Barta bounds for the odd (0,2) level of charges 5 and 4 in a plane at R = 3

An electron in ℝ² has H = −½Δ − 5/r_A − 4/r_B in atomic units, with A and B fixed 3 apart. With ξ = (r_A+r_B)/3 and η = (r_B−r_A)/3, the odd (0,2) state is y f(ξ)g(η), y being the coordinate across the axis, where f has no node and g has 2 nodes. We enclose its energy E without any integral.

Bounds are rounded outwards (lower ones down, upper ones up). Gaps come from the printed bounds.

For E = −(2/9)p², 2r_Ar_B(H−E) acts on fg as the sum of
X = −(ξ²−1)∂² − 3ξ∂ + p²(ξ²−1) − 27ξ and Y = −(1−η²)∂² + 3η∂ + p²(1−η²) − 3η.
X's lowest eigenvalue α and Y's third β grow with p and cancel at this level, so α + β ≥ 0 at some p proves E ≥ −(2/9)p². Barta's inequality, applied between the nodes, keeps them within the ranges of Xf/f and Yg/g for trial functions with the right numbers of nodes. These ratios have poles unless Xf and Yg vanish at the nodes.

From below, take p = 4.1, t = (ξ−1)/(ξ+1) in [0,1), and f = (ξ+1)^(1.8) e^(−4.1ξ)h(t). Then Xf/f has the term (8.2×3.3 − 27)ξ ≥ 0.06, and the rest is −17.46 − 4.14t − [t(1−t)²h″ + (1.5 − 14.8t − 3.1t²)h′]/h. Put h = exp(∫v dt) with v = 0.3. That makes the rest
−17.91 + 0.21t + 1.11t² − 0.09t³,
which runs from −17.9100 at t = 0 to −16.6800 at 1. Adding the ξ term's 0.06, α ≥ −17.850.
Put g = (η+0.65)(η−0.76)exp(∫v dη) with v = ℓ + (η+0.65)(η−0.76)(−0.3 − 0.5η), where ℓ ≈ 0.3895 + 2.1055η has the least degree that makes Yg vanish at −0.65 and 0.76. Then Yg/g = 16.81 − 3η − 16.81η² − (1−η²)(2.6746 + 2.0752η + 3.9271η² − 1.7066η³ − 2.3255η⁴ + 0.245η⁵ + 0.25η⁶) + 3η(0.5377 + 2.3855η − 0.245η² − 0.5η³) − (−3.8091 − 3.1111η − 10.4879η² + 1.09η³ + 2η⁴), the last bracket coming from differentiating the factor (η+0.65)(η−0.76). That is
17.9446 − 0.3511η − 0.4181η² + 1.9568η³ + 2.7525η⁴ − 1.9516η⁵ − 2.5755η⁶ + 0.245η⁷ + 0.25η⁸,
whose turning and end values are 18.0544 at η = −1, 18.0784 at −0.93, 17.9623 at −0.53, 17.9880 at −0.23, 17.8687 at 0.27, 18.3052 at 0.81 and 17.8527 at 1. So β ≥ 17.852, α + β ≥ 0.002, and E ≥ −(2/9)(4.1)² ≥ −3.736. Here and below, coefficients are shown rounded, but each step and value uses the exact ones.

From above, take p = 4.05, and f = (ξ+1)^(1.83) e^(−4.05ξ)h(t). Then Xf/f has the term (8.1×3.33 − 27)ξ ≤ −0.027, and the rest is −17.568 − 4.2639t − [t(1−t)²h″ + (1.5 − 14.54t − 3.16t²)h′]/h. Put h = exp(∫v dt) with v = 0.24. That makes the rest
−17.928 − 0.8319t + 0.8736t² − 0.0576t³,
whose turning and end values are −17.9280 at t = 0, −18.1328 at 0.50 and −17.9439 at 1. Adding the ξ term's −0.027, α ≤ −17.955.
Put g = (η+0.64)(η−0.75)exp(∫v dη) with v = ℓ + (η+0.64)(η−0.75)(−0.3 − 0.35η), where ℓ ≈ 0.3636 + 1.9846η has the least degree that makes Yg vanish at −0.64 and 0.75. Then Yg/g = 16.4025 − 3η − 16.4025η² − (1−η²)(2.4432 + 1.6956η + 3.4614η² − 1.4984η³ − 1.4615η⁴ + 0.1831η⁵ + 0.1225η⁶) + 3η(0.5076 + 2.1856η − 0.2615η² − 0.35η³) − (−3.9340 − 3.0138η − 9.4044η² + 1.123η³ + 1.4η⁴)
= 17.8933 − 0.1591η − 1.4595η² + 1.2865η³ + 2.4729η⁴ − 1.6814η⁵ − 1.5840η⁶ + 0.1831η⁷ + 0.1225η⁸,
whose turning and end values are 17.8163 at η = −1, 17.5302 at −0.71, 17.8975 at −0.05 and 17.0742 at 1. So β ≤ 17.898, α + β ≤ −0.057, and E ≤ −(2/9)(4.05)² ≤ −3.645.

At p = 4.1, α's floor −17.850 becomes −21.54 without the coefficient 0.3. At p = 4.1, β's floor 17.852 becomes 17.48 with the node −0.65 at −0.7, 16.11 with the node −0.65 at −0.6, 13.76 with the node 0.76 at 0.71, 16.36 with the node 0.76 at 0.81, 17.45 without the coefficient −0.3 and 17.18 without the coefficient −0.5. Without (ξ+1)^(1.8), Xf/f would fall like −14.7ξ and give no bound.

Tuning p, the nodes and the polynomials in the two exponents, of the listed degrees in t and η, gives these bounds on E. It starts from a fit to the finite-difference results below. The slack is how far the floors lie under α and β at the true p.
degrees | lower | upper | gap/(−E) | slack under α, β | time
0, 2 | −4.41 | −3.52 | 24% | 4, 0.7 | 0.1 s
0, 3 | −4.36 | −3.57 | 21% | 4, 0.5 | 0.2 s
1, 4 | −3.719 | −3.674 | 1.2% | 0.005, 0.08 | 0.2 s
1, 5 | −3.711 | −3.686 | 0.68% | 0.005, 0.04 | 0.2 s
2, 6 | −3.7055 | −3.7007 | 0.13% | 0.0008, 0.01 | 0.1 s
3, 8 | −3.70332 | −3.70278 | 0.015% | 3×10⁻⁶, 0.002 | 0.1 s
4, 10 | −3.703057 | −3.702988 | 0.0019% | <10⁻⁶, 0.0002 | 0.2 s

Finite differences, uncertified, give E ≈ −3.70303 and α = −β ≈ −17.88, with g vanishing at η ≈ −0.645 and 0.757.